A contact force in a quartic potential

(a) A particle on the line has H = −d²/dx² + δ(x) + V with V = x⁴/4 (ħ²/2m = 1). Enclose its lowest energy E₀.
(b) As in (a), with V = 9x⁴.

Bounds are rounded outwards (lower ones down, upper ones up). Gaps and percentages come from the rounded numbers as printed.

(a) The ground state is even, so work on x > 0. The energy is ∫(ψ′² + Vψ²) + (1/2)ψ(0)². Completing the square with any W gives ∫((ψ′ + Wψ)² + Uψ²), with U = V + W′ − W², plus a boundary term. The boundary term is (W(0) + 1/2)ψ(0)², so W(0) = −1/2 gives E₀ ≥ inf U.

With W = ax − 1/2, inf U is largest near a = 1.14. For W = 9x/8 − 1/2, U = x⁴/4 + 9/8 − (81x²/64 − 9x/8 + 1/4), and
  U − 7/8 = x⁴/4 − 81x²/64 + 9x/8 = x(x − 3/2)²(x/4 + 15/128) + (81/128)x(x − 7/6)² ≥ 0
so E₀ ≥ 7/8 = 0.875.

Upper bound. In this form of the energy a trial state needs no condition at 0. Take ψ = (1 + 5x/2)φ with φ = e^(−3x/2), so that ψ′/φ = 1 − 15x/4. Averaging over the normalized φ², ⟨xⁿ⁺¹⟩/⟨xⁿ⟩ = (n + 1)/3, so ⟨x⟩ = 1/3, ⟨x²⟩ = 2/9, ⟨x⁴⟩ = 8/27, ⟨x⁵⟩ = 40/81 and ⟨x⁶⟩ = 80/81. Then
  norm = ⟨25x²/4 + 5x + 1⟩ = 25/18 + 5/3 + 1 = 73/18
  kinetic = ⟨225x²/16 − 15x/2 + 1⟩ = 25/8 − 5/2 + 1 = 13/8
  potential = ⟨25x⁶/16 + 5x⁵/4 + x⁴/4⟩ = 125/81 + 50/81 + 2/27 = 181/81
Also ψ(0)²/∫φ² = 3, so E₀ ≤ (13/8 + 181/81 + 3/2)/(73/18) = 3473/2628 < 1.322.

Take ψ = (1 + 5x/2 + 25x²/4)φ with φ = e^(−5x/2), so that ψ′/φ = 25x/4 − 125x²/8. Averaging over the normalized φ², ⟨xⁿ⁺¹⟩/⟨xⁿ⟩ = (n + 1)/5, so ⟨x⟩ = 1/5, ⟨x²⟩ = 2/25, ⟨x³⟩ = 6/125, ⟨x⁴⟩ = 24/625, ⟨x⁵⟩ = 24/625, ⟨x⁶⟩ = 144/3125, ⟨x⁷⟩ = 1008/15625 and ⟨x⁸⟩ = 8064/78125. Then
  norm = ⟨625x⁴/16 + 125x³/4 + 75x²/4 + 5x + 1⟩ = 3/2 + 3/2 + 3/2 + 1 + 1 = 13/2
  kinetic = ⟨15625x⁴/64 − 3125x³/16 + 625x²/16⟩ = 75/8 − 75/8 + 25/8 = 25/8
  potential = ⟨625x⁸/64 + 125x⁷/16 + 75x⁶/16 + 5x⁵/4 + x⁴/4⟩ = 126/125 + 63/125 + 27/125 + 6/125 + 6/625 = 1116/625
Also ψ(0)²/∫φ² = 5, so E₀ ≤ (25/8 + 1116/625 + 5/2)/(13/2) = 37053/32500 < 1.141.

So 0.875 ≤ E₀ ≤ 1.141, a gap of 25% of the zero-point energy. Numerically (uncertified) E₀ ≈ 1.0761. On the same scale the lower bound misses it by 19%, and the upper bounds 1.322 and 1.141 by 23% and 6.0%.

(b) The boundary term is (W(0) + 1/2)ψ(0)², so W(0) = −1/2 gives E₀ ≥ inf U.

With W = ax − 1/2, inf U is largest near a = 2.79. For W = 3x − 1/2, U = 9x⁴ + 3 − (9x² − 3x + 1/4), and
  U − 99/40 = 9x⁴ − 9x² + 3x + 11/40 = x(x − 3/5)²(9x + 54/5) + (18/25)(x − 37/60)² + 3/2500 ≥ 0
so E₀ ≥ 99/40 > 2.47.

Upper bound. Take ψ = (1 + 4x)φ with φ = e^(−3x), so that ψ′/φ = 1 − 12x. Averaging over the normalized φ², ⟨xⁿ⁺¹⟩/⟨xⁿ⟩ = (n + 1)/6, so ⟨x⟩ = 1/6, ⟨x²⟩ = 1/18, ⟨x⁴⟩ = 1/54, ⟨x⁵⟩ = 5/324 and ⟨x⁶⟩ = 5/324. Then
  norm = ⟨16x² + 8x + 1⟩ = 8/9 + 4/3 + 1 = 29/9
  kinetic = ⟨144x² − 24x + 1⟩ = 8 − 4 + 1 = 5
  potential = ⟨144x⁶ + 72x⁵ + 9x⁴⟩ = 20/9 + 10/9 + 1/6 = 7/2
Also ψ(0)²/∫φ² = 6, so E₀ ≤ (5 + 7/2 + 3)/(29/9) = 207/58 < 3.57.

So 2.47 ≤ E₀ ≤ 3.57, a gap of 36% of the zero-point energy. Numerically (uncertified) E₀ ≈ 3.016. On the same scale the lower bound misses it by 18%, and the upper by 18%.